The saturation field of the Hubbard model on the square lattice

Spin-½ electrons move on an infinite two-dimensional lattice. The bond vectors, in the lattice basis, are (1,0), (0,1). Each site has four bonds.

  H = −Σ_bonds t T_ij + Σ_sites U d_i,

with T_ij = Σ_σ (c†_iσ c_jσ + h.c.), n_i = n_i↑ + n_i↓ and d_i = n_i↑ n_i↓. Here t = 1 and U = 1. There is n = 1 electron per site. A field adds −ω times the total Sᶻ. What is the least ω = ω_c at which the state with all spins up is a ground state?

Bounds are rounded outwards (lower ones down, upper ones up), and Lanczos's values of Δ up. Percentages come from the printed bounds.

A lower bound on ω_c. The polarized state cannot hop, and is an eigenstate of H with energy 0 per site. If one flipped spin changes H by Δ, a dilute gas of them wins for ω < −Δ. Apply S⁻_i, summed over the cells R with phase exp(ik·R) at k = (π, π). Lanczos's recursion from this state has the diagonal elements 0, 1, 1, 1, 1 and squared couplings 16, 20, 15.2, 1636/95. Two vectors give Δ = 0.5 − √(0.25 + 16) ≤ −3.5311, and further ones −5.2488, −5.9264 and −6.2927.
A larger basis has every configuration, up to translation, that H reaches in a few steps from a flip within one site. With 145 of them, the lowest Δ is about 0.000 at k = (0, 0), −1.999 at (0, π/2), −3.117 at (0, π), −2.919 at (π/3, π/3), −5.751 at (2π/3, 2π/3), −5.656 at (π, π/2) and −6.789 at (π, π). At k = (π, π) the proved bounds are:
steps | configurations | ω_c is at least
1 | 5 | 3.5311
2 | 13 | 5.2488
3 | 25 | 5.9724
4 | 41 | 6.3301
6 | 85 | 6.6533
9 | 181 | 6.8293
12 | 313 | 6.8990
The flip can also fall apart. A hole at k = (π, π) changes H by at most −4.0000, and a distant down electron at k = (0, 0) by at most −3.0000, so ω_c ≥ 7, which is better.

An upper bound. Spread the terms of one cell of H − ωSᶻ − μ Σ n_i over equivalent places in a cluster operator h. The whole is then a positive sum of symmetric copies of h, so if all spins up is lowest in each, it is an exact ground state. The table has the least ω for which this was proved, with each type of term's total shared equally and with the shares optimized. Sites are named by position, so 10 is the site at (1,0).
row | sites | bonds | equal weights | optimized | excess over 7 | seconds
(a) | 00 01 | 1 | 7.516 | 7.516 | 7.4% | <0.1
(b) | 00 01 10 | 2 | 7.880 | 7.353 | 5.0% | <0.1
(c) | 00 01 10 11 | 4 | 7.271 | 7.271 | 3.9% | <0.1
(d) | 00 01 02 11 | 3 | 8.590 | 7.269 | 3.8% | <0.1
(e) | 00 01 02 10 11 | 5 | 7.793 | 7.219 | 3.1% | 0.2
(f) | 01 10 11 12 21 | 4 | 9.330 | 7.217 | 3.1% | 0.1
(g) | 00 01 02 10 11 12 | 7 | 7.484 | 7.185 | 2.6% | 0.5
(h) | 01 02 10 11 12 21 | 6 | 8.397 | 7.184 | 2.6% | 0.7
(i) | 00 01 02 10 11 12 21 | 8 | 8.039 | 7.159 | 2.3% | 2

Row (a), with sites numbered from 1 as listed, has bonds 12. At ω = 7.52 and μ = 0.245, take
  h = −2 T_12 + (d_1 + d_2)/2 − 0.245(n_1 + n_2)/2 − 7.52(Sᶻ_1 + Sᶻ_2)/2.
All spins up has −4.005. With Sᶻ lower by ½, 1, 3/2, … the lowest levels exceed that by about 0.003, 0.002, 3.76, 7.52. So ω_c ≤ 7.52. The table's 7.516 has a separate certificate, not shown, with less rounded coefficients.

Row (b) has bonds 12 13. At ω = 7.36 and μ = 0.656, take
  h = −2(T_12 + T_13)/2 + 0.676 d_1 + 0.324(d_2 + d_3)/2 − 0.39 n_1 − 0.266(n_2 + n_3)/2 − 3.679 Sᶻ_1 − 3.681(Sᶻ_2 + Sᶻ_3)/2.
All spins up has −4.336. The levels exceed that by about 0.006, 0.003, 0.90, 1.82, 4.69, 7.36. So ω_c ≤ 7.36. The table's 7.353 has a separate certificate.

Row (e) has bonds 12 14 23 25 45. At ω = 7.22 and μ = 0.493, take
  h = −1.267(T_12 + T_25)/2 − 0.231(T_14 + T_45)/2 − 0.502 T_23 + 0.362(d_1 + d_5)/2 + 0.531 d_2 + 0.101 d_3 + 0.006 d_4 − 0.178(n_1 + n_5)/2 − 0.264 n_2 − 0.049 n_3 − 0.002 n_4 − 2.704(Sᶻ_1 + Sᶻ_5)/2 − 3.192 Sᶻ_2 − 0.906 Sᶻ_3 − 0.418 Sᶻ_4.
All spins up has −4.103. The levels exceed that by about 0.02, 0.0003, 0.23, 0.46, 1.03, 1.55, 2.26, 2.86, 5.18, 7.22. So ω_c ≤ 7.22. The table's 7.219 has a separate certificate.

Row (g) has bonds 12 14 23 25 36 45 56. At ω = 7.19 and μ = 0.5, take
  h = −1.218(T_12 + T_23 + T_45 + T_56)/4 − 0.178(T_14 + T_36)/2 − 0.604 T_25 + 0.321(d_1 + d_3 + d_4 + d_6)/4 + 0.679(d_2 + d_5)/2 − 0.161(n_1 + n_3 + n_4 + n_6)/4 − 0.339(n_2 + n_5)/2 − 2.831(Sᶻ_1 + Sᶻ_3 + Sᶻ_4 + Sᶻ_6)/4 − 4.359(Sᶻ_2 + Sᶻ_5)/2.
All spins up has −4.095. The levels exceed that by about 0.02, 0.001, 0.29, 0.56, 0.89, 1.19, 1.62, 2.04, 2.91, 3.70, 5.52, 7.19. So ω_c ≤ 7.19. The table's 7.185 has a separate certificate.

Row (i) is best, and equal weights reach only 7.271. Result: 7 ≤ ω_c ≤ 7.159. So no larger complex can lie more than 0.159 per flip below the best of the trial states. The upper bound comes from row (i), by a separate certificate that is not shown.